Ising network of seven spins with a uniform cavity mode

With Pauli matrices X, Y, Z, and no cut-off on the quanta, whose energy is the unit,
H = h + a†a + gV(a + a†), g = 0.3,
h = 0.5(X₁ + X₂ + X₃ + X₄ + X₅ + X₆ + X₇) + Z₁Z₂ + Z₂Z₃ + Z₂Z₄ + Z₂Z₅ + Z₂Z₆ + Z₂Z₇ + Z₃Z₄ + Z₅Z₆,
V = Z₁ + Z₂ + Z₃ + Z₄ + Z₅ + Z₆ + Z₇.
Enclose the lowest energy E.

Bounds are rounded outwards (lower ones down, upper ones up). Gaps come from the printed numbers.

h has the lowest level −5.849. With |A|² = A†A, dropping |a + gV|² leaves h − 0.09V² ≥ −7.071, where
V² = 7 + 2(Z₁Z₂ + Z₁Z₃ + Z₁Z₄ + Z₁Z₅ + Z₁Z₆ + Z₁Z₇ + Z₂Z₃ + Z₂Z₄ + Z₂Z₅ + Z₂Z₆ + Z₂Z₇ + Z₃Z₄ + Z₃Z₅ + Z₃Z₆ + Z₃Z₇ + Z₄Z₅ + Z₄Z₆ + Z₄Z₇ + Z₅Z₆ + Z₅Z₇ + Z₆Z₇).
The bound ignores the commutators
C = [h, V] = −i(Y₁ + Y₂ + Y₃ + Y₄ + Y₅ + Y₆ + Y₇),
D = [V, C] = −2(X₁ + X₂ + X₃ + X₄ + X₅ + X₆ + X₇),
C†C = 7 + 2(Y₁Y₂ + Y₁Y₃ + Y₁Y₄ + Y₁Y₅ + Y₁Y₆ + Y₁Y₇ + Y₂Y₃ + Y₂Y₄ + Y₂Y₅ + Y₂Y₆ + Y₂Y₇ + Y₃Y₄ + Y₃Y₅ + Y₃Y₆ + Y₃Y₇ + Y₄Y₅ + Y₄Y₆ + Y₄Y₇ + Y₅Y₆ + Y₅Y₇ + Y₆Y₇).

Eigenstates have ⟨[H, Va]⟩ = ⟨(C − V)a − gV²⟩ = 0. Adding cg times this and its adjoint turns the square into |a + g(1 − c)V − gcC|², and leaves h − g²[(1 + c²)V² − c(1 − c)D + c²C†C]. Its lowest level, a lower bound on E for any c, is at least −7.056 at c = 0.03, −7.050 at 0.05, −7.044 at 0.1, −7.053 at 0.15 and −7.077 at 0.2 (near the best of eleven values tried, 60 ms in all). For c = 0.1 the operator is
h − 0.0909V² + 0.0081D − 0.0009C†C = −0.6426 + 0.4838(X₁ + X₂ + X₃ + X₄ + X₅ + X₆ + X₇) − 0.0018(Y₁Y₂ + Y₁Y₃ + Y₁Y₄ + Y₁Y₅ + Y₁Y₆ + Y₁Y₇ + Y₂Y₃ + Y₂Y₄ + Y₂Y₅ + Y₂Y₆ + Y₂Y₇ + Y₃Y₄ + Y₃Y₅ + Y₃Y₆ + Y₃Y₇ + Y₄Y₅ + Y₄Y₆ + Y₄Y₇ + Y₅Y₆ + Y₅Y₇ + Y₆Y₇) + 0.8182(Z₁Z₂ + Z₂Z₃ + Z₂Z₄ + Z₂Z₅ + Z₂Z₆ + Z₂Z₇ + Z₃Z₄ + Z₅Z₆) − 0.1818(Z₁Z₃ + Z₁Z₄ + Z₁Z₅ + Z₁Z₆ + Z₁Z₇ + Z₃Z₅ + Z₃Z₆ + Z₃Z₇ + Z₄Z₅ + Z₄Z₆ + Z₄Z₇ + Z₅Z₇ + Z₆Z₇).

The adiabatic bound works with the coordinate q = (a + a†)/2 instead. The zero-point energy of an oscillator of frequency κ gives a†a ≥ (1 − κ²)q² − (1 − κ)/2, and what is left can be minimized at each q. The lowest level of h + 0.6qV is concave in q, so it lies above its chords, and its slope is at most 4.2 in size. At q = 0, ±0.4, …, ±2.8 it is at least −5.85, −6.509, −7.382, −8.371, −9.432, −10.535, −11.665, −12.813. With κ = 0.15 the worst piece is −5.188 − 2.6525q + 0.9775q² − 0.425, at q ≈ 1.357, so E ≥ −7.413. A finer and wider grid gives −7.406 at κ = 0.15, and a coherent state at q = 1.3 gives E ≤ −6.940.

Ritz gives −6.354 with 1 quantum, −6.646 with 2, −6.905 with 4 and −6.97779 with 8. From below, E ≥ x if every 128×128 pivot Fₙ = h + n − x − (n + 1)g²VFₙ₊₁⁻¹V is positive, where a completed square shows Fₙ ≥ n/2 for large n. With that and Ritz at 29 quanta, E is in [−6.9785754, −6.9785753] (0.4 s). Relative to the shift from h's level (≈ 1.13) the gaps are 8.2% (square), 5.8% (commutator) and 38% (adiabatic).

uncertified means | h | V² | D | C†C
lowest level at c = 0 | −5.39 | 18.62 | 6.27 | 6.98
at c = 0.1 | −5.36 | 19.01 | 6.06 | 6.98
Ritz state, with ⟨a†a⟩ ≈ 1.7 | −5.27 | 19.59 | 5.60 | 7.48

As g varies, with the lower bounds on the left:
g | square | commutator (c) | adiabatic (κ) | E | coherent state
0.075 | −5.899 | −5.895 (0.15) | −6.020 (0.8) | [−5.889, −5.888] | −5.854
0.15 | −6.066 | −6.051 (0.15) | −6.294 (0.55) | [−6.025, −6.024] | −5.975
0.225 | −6.418 | −6.393 (0.15) | −6.708 (0.3) | [−6.339, −6.338] | −6.287
0.3 | −7.071 | −7.044 (0.1) | −7.406 (0.15) | [−6.979, −6.978] | −6.940
0.45 | −9.503 | −9.485 (0.05) | −9.911 (0.05) | [−9.437, −9.436] | −9.420
0.6 | −13.313 | −13.297 (0.03) | −13.744 (0.05) | [−13.254, −13.253] | −13.245